Zero-point isotope shift between ²⁰⁵Tl²⁸Si and ²⁰⁵Tl²⁹Si

The ⁴Σ⁻ state of ²⁰⁵Tl²⁸Si, not rotating and with electron spin ignored, is modelled in cm⁻¹ on the whole line by

H = −0.828603 d²/dx² + V, V = 16880y² − 400y³ + 1700y⁴ − 300y⁵, y = 1 − e⁻ˣ < 1.

Here x = 1.1(r − 2.675) for a bond length r in Å, and the reduced mass 24.617 u gives the kinetic coefficient K = 0.828603. V was fitted to CCSD(T)/def2-TZVPP energies from 2.41 to 3.12 Å (rms error 0.7 cm⁻¹ about its unrounded minimum) and made to keep a single well outside that range; the rounded numbers define H.

For ²⁰⁵Tl²⁹Si (reduced mass 25.3875 u) V is the same and K = 0.803456. With E(K) the lowest eigenvalue, bound Δ = E(0.828603) − E(0.803456), and the rms spread of r in ²⁰⁵Tl²⁸Si. All claims are about this model, not about experiment.

Bounds, including derived ones and any figure marked "at least", are rounded outwards (lower ones down, upper ones up). Percentages of Δ come from the printed bounds, and ⟨V⟩ is the printed upper bound less the kinetic energy.

Sturm's theorem gives V ≥ 16866(y − 4×10⁻⁵)² − 0.019, a Morse curve, so at each K used below

E(K) ≥ 0.99996√(16866K) − K/4 − 0.019.

This is 117.985 for ²⁰⁵Tl²⁸Si and 116.184 for ²⁰⁵Tl²⁹Si. The state exp(−px − be⁻ˣ) has kinetic energy Kp/2. For ²⁰⁵Tl²⁸Si, p = 142.48 and b = 143 give 59.029678 and ⟨V⟩ ≈ 59.086344, so E ≤ 118.116022, with energy variance 0.07862. For ²⁰⁵Tl²⁹Si, p = 144.48 and b = 145 give 58.041661 and ⟨V⟩ ≈ 58.270473, so E ≤ 116.312134, with energy variance 0.07876. From V ≥ 16900y² − 2, the next levels are at least 351.1 and 345.7. Temple's inequality subtracts 0.07862/232.98 and 0.07876/229.39, leaving the lower bounds 118.115683 and 116.311789.

Subtracting gives 1.67 ≤ Δ ≤ 1.94 with the Morse bound. But H is linear in K, so E(K) is concave, and the slope Δ/0.025147 lies between those of chords reaching a distance h further out on either side, to fictitious masses. Errors in E are then multiplied by 0.025147/h, while curvature costs more as h grows. With h = 0.1, the Morse formula gives E(0.928603) ≥ 124.891 and E(0.703456) ≥ 108.725, so

(124.891 − 118.116022)/0.1 ≤ Δ/0.025147 ≤ (116.312134 − 108.725)/0.1, or 1.70 ≤ Δ ≤ 1.91.

The table repeats this with three grades of bound on E, each also calculated at the fictitious masses. The last multiplies the trial state by a sextic in y (4 ms per mass), which gives [118.1159023, 118.1159024] and [116.3120240, 116.3120241] for the two real ones.

Δ from | Morse | Temple | Temple, 7 functions
subtraction | [1.67, 1.94] | [1.80354, 1.80424] | [1.8038782, 1.8038784]
h = 0.4 | [1.60, 2.14] | [1.61, 2.13] | [1.61, 2.13]
h = 0.1 | [1.70, 1.91] | [1.73, 1.88] | [1.73, 1.88]
h = 0.03 | [1.66, 1.94] | [1.773, 1.836] | [1.774, 1.836]
h = 0.008 | [1.37, 2.23] | [1.784, 1.824] | [1.785, 1.823]
h = 0.002 | [0.1, 3.5] | [1.784, 1.823] | [1.788, 1.820]

With the Morse bound, chords at h = 0.1 narrow the width from 15% of Δ to 12%. With Temple's, subtraction (0.039% of Δ) beats the best chords (2.2%, at h = 0.002). With 7 functions, subtraction (1.1×10⁻⁵% of Δ) beats the best chords (1.8%, at h = 0.002). The table's best ends give 1.8038782 ≤ Δ ≤ 1.8038784 cm⁻¹. The harmonic rule √16880·(√0.828603 − √0.803456) = 1.80843 is too high by at least 0.0045; less the Morse term 0.025147/4 it is 1.80214, too low by at least 0.0017.

The slope dE/dK is ⟨−d²/dx²⟩. Chords to K = 0.828603 ± 0.0008, with 11 functions, put it between 71.166 and 71.201, so Heisenberg's inequality gives Var x ≥ 1/(4·71.201). In the other direction, the sum rule Σₙ(Eₙ − E₀)|x₀ₙ|² = 0.828603 gives Var x ≤ 0.828603/(E₁ − E₀). From V ≥ 16900y² − 2, E₂ ≥ 584, and Lehmann's method with 10 functions proves E₁ − E₀ ≥ 235.062. Dividing by the scale 1.1 Å⁻¹, the rms spread of r in ²⁰⁵Tl²⁸Si lies in [5.386, 5.398] pm. A grid solution has 5.392 pm, with 0.37% of the sum rule beyond n = 1 (both uncertified). The harmonic value 5.38066 pm is too low by at least 0.0053 pm.

Gaps and ratios use the printed bounds unless stated. Intermediate decimals and uncertified values are each rounded from full precision, but the Morse term is subtracted from the harmonic rule as printed.